Free energy of the general five-state clock model on the honeycomb lattice

The infinite honeycomb lattice has sites A and B in each cell (x,y). The bonds are A–B, A–B(−1,0), A–B(0,−1) and their translates, where a bare letter means cell 0. Each site has an arrow at 0 to 4 times 72°. δᵢⱼ is 1 for parallel arrows, aᵢⱼ is 1 for arrows 72° apart, and both are otherwise 0. The Boltzmann weight has a factor (4/3)^δᵢⱼ · (1/3)^aᵢⱼ for each bond. Z sums these weights on a box of N sites with free boundaries. Bound p = lim (ln Z)/N, which is −βf per site.

Bounds are rounded outwards (lower ones down, upper ones up). Gaps and percentages come from the printed numbers.

Give the states 0, 1, 2, 3, 4 independent probabilities (3/31, 3/31, 12/31, 1/31, 12/31) on every site. By Gibbs–Bogoliubov, p is at least any state's entropy plus its mean log weight, here 1.2976 + 0.4792 ln(4/3) + 0.3278 ln(1/3), so p ≥ 1.0753.

Order the sites by y, then x, then letter, and write the weight as a product of one factor W per site, which depends on that site and on a few earlier ones, its shield. Summing over the last site turns its W into a number R(shield), and so on backwards, so each site multiplies Z by between min R and max R. Moving a positive factor from some sites in one W to their translates in another leaves p unchanged, and can make R more even. Each site is numbered 0, and its shield 1, 2, … is the first k of its list, but always includes those before the semicolon, with which it interacts.
A: B(−1,0), B(0,−1); B(1,−1), B(2,−1), B(3,−1), B(−2,0)
B: A; B(1,−1), B(−1,0), B(2,−1), B(3,−1), B(−2,0)
Shield states are listed up to rotations and reflections of all the spins together.

With nothing moved, only the sites that interact with site 0 matter.
A: W = (4/3)^(δ₀₁ + δ₀₂) · (1/3)^(a₀₁ + a₀₂), so R(00) = 16/9 + 2×1/9 + 2 = 4, R(01) = 2×4/9 + 2×1/3 + 1 = 23/9, R(02) = 2×4/3 + 1/9 + 2×1/3 = 31/9.
B: W = (4/3)^δ₀₁ · (1/3)^a₀₁, and R = 4/3 + 2×1/3 + 2 = 4 always.
Hence 23/9 × 4 ≤ e^(2p) ≤ 4 × 4, and 1.162 ≤ p ≤ 1.387.

At k = 2, move factors from 1,2 of A to 0,2 of B.
A: W = (4/3)^(a₁₂ + δ₀₁ + δ₀₂) · (1/3)^(a₀₁ + a₀₂) · (6/7)^δ₁₂, so R(00) = 32/21 + 2×2/21 + 2×6/7 = 24/7, R(01) = 2×16/27 + 2×4/9 + 4/3 = 92/27, R(02) = 2×4/3 + 1/9 + 2×1/3 = 31/9.
B: W = (4/3)^(−a₀₂ + δ₀₁) · (1/3)^a₀₁ · (7/6)^δ₀₂, so R(00) = 14/9 + 2×1/4 + 2 = 73/18, R(01) = 2 + 7/18 + 3/4 + 1/3 = 125/36, R(02) = 4/3 + 1/4 + 7/6 + 3/4 + 1/3 = 23/6.
Hence 92/27 × 125/36 ≤ e^(2p) ≤ 31/9 × 73/18, and 1.235 ≤ p ≤ 1.319.

At k = 3, move factors from 1,2 of A to 0,2 of B; 1,2 of B to 0,3 of A and 2,3 of A to 3,0 of B.
A: W = (4/3)^(δ₀₁ + δ₀₂) · (1/3)^(a₀₁ + a₀₂) · (23/27)^δ₁₂ · (35/33)^δ₀₃ · (27/20)^a₁₂ · (33/32)^a₂₃ · (19/21)^a₀₃, so R(000) = 3.481, R(001) = 1.4130 + 0.1035 + 0.7948 + 0.8785 + 0.0976 ≈ 3.287, R(002) = 3.369, R(010) = 0.656 + 0.560 + 0.464 + 1.392 + 0.420 = 3.492, R(011) = 3.386, R(012) = 3.394, R(013) = 3.446, R(014) = 3.292, R(020) = R(022) = 3.483, R(021) = 3.297, R(023) = 3.409, R(024) = 3.306.
B: W = (4/3)^δ₀₁ · (1/3)^a₀₁ · (27/23)^δ₀₂ · (33/35)^δ₁₂ · (20/27)^a₀₂ · (32/33)^a₀₃ · (21/19)^a₁₂, so R(000) = 1.4758 + 2×0.2257 + 2×0.9429 = 3.813, R(001) = 3.754, R(002) = 3.791, R(010) = 3.792, R(011) = 3.759, R(012) = 3.770, R(013) = 3.781, R(014) = 1.059 + 0.432 + 0.819 + 1.072 + 0.368 = 3.750, R(020) = 3.811, R(021) = 3.752, R(022) = 3.798, R(023) = 3.783, R(024) = 3.765.
Hence, rounding outwards, 3.287 × 3.749 ≤ e^(2p) ≤ 3.493 × 3.813, and 1.255 ≤ p ≤ 1.295.

Next, arbitrary moved factors are optimized for each side separately, the lower one by a local search. The upper bound is then the Markov entropy decomposition, which replaces the entropy per site by that of a site given its shield. Gaps are relative to Δ = p − 1.0366, the gain over uniformly random states, which is 0.240 at the midpoint of the best bounds.
k | shield states | p ≥ | p ≤ | gap/Δ | time
1 | 4 | 1.169 | 1.387 | 91% | 0.1 s
2 | 6 | 1.237 | 1.317 | 33% | 0.2 s
3 | 26 | 1.263 | 1.292 | 12% | 0.2 s
4 | 126 | 1.2742 | 1.2792 | 2.1% | 0.5 s
5 | 626 | 1.2749 | 1.2787 | 1.6% | 11 s
6 | 3,126 | 1.27635 | 1.27711 | 0.32% | 12 s

Adding B(2,−1) for A and B(2,−1) for B at k = 4 divides the gap by 5.8, while adding B(3,−1) for A and B(3,−1) for B at k = 5 removes 24% of it. The Bethe approximation, 1.2747, lies 0.69% of Δ below the best lower bound. At k = 4, the upper bound is 1.387 with nothing moved, no better with one-site factors, 1.2814 with pairs and 1.2792 with triples, as with all factors.

The local distribution that attains the k = 6 upper bound has, uncertified, ⟨δᵢⱼ⟩ = 0.340 and ⟨aᵢⱼ⟩ = 0.161, against 0.319 and 0.219 in the product state. With the weight (1/3)^(aᵢⱼ) changed to w^(aᵢⱼ), the bounds on p are these.
w | product state ≥ | k = 4 ≥ | k = 4 ≤
1/8 | 0.939 | 1.106 | 1.140
1/5 | 0.975 | 1.169 | 1.188
1/4 | 1.006 | 1.209 | 1.221
1/3 | 1.075 | 1.2742 | 1.2792
2/5 | 1.149 | 1.3236 | 1.3262
1/2 | 1.279 | 1.39471 | 1.39554
2/3 | 1.452 | 1.50594 | 1.50605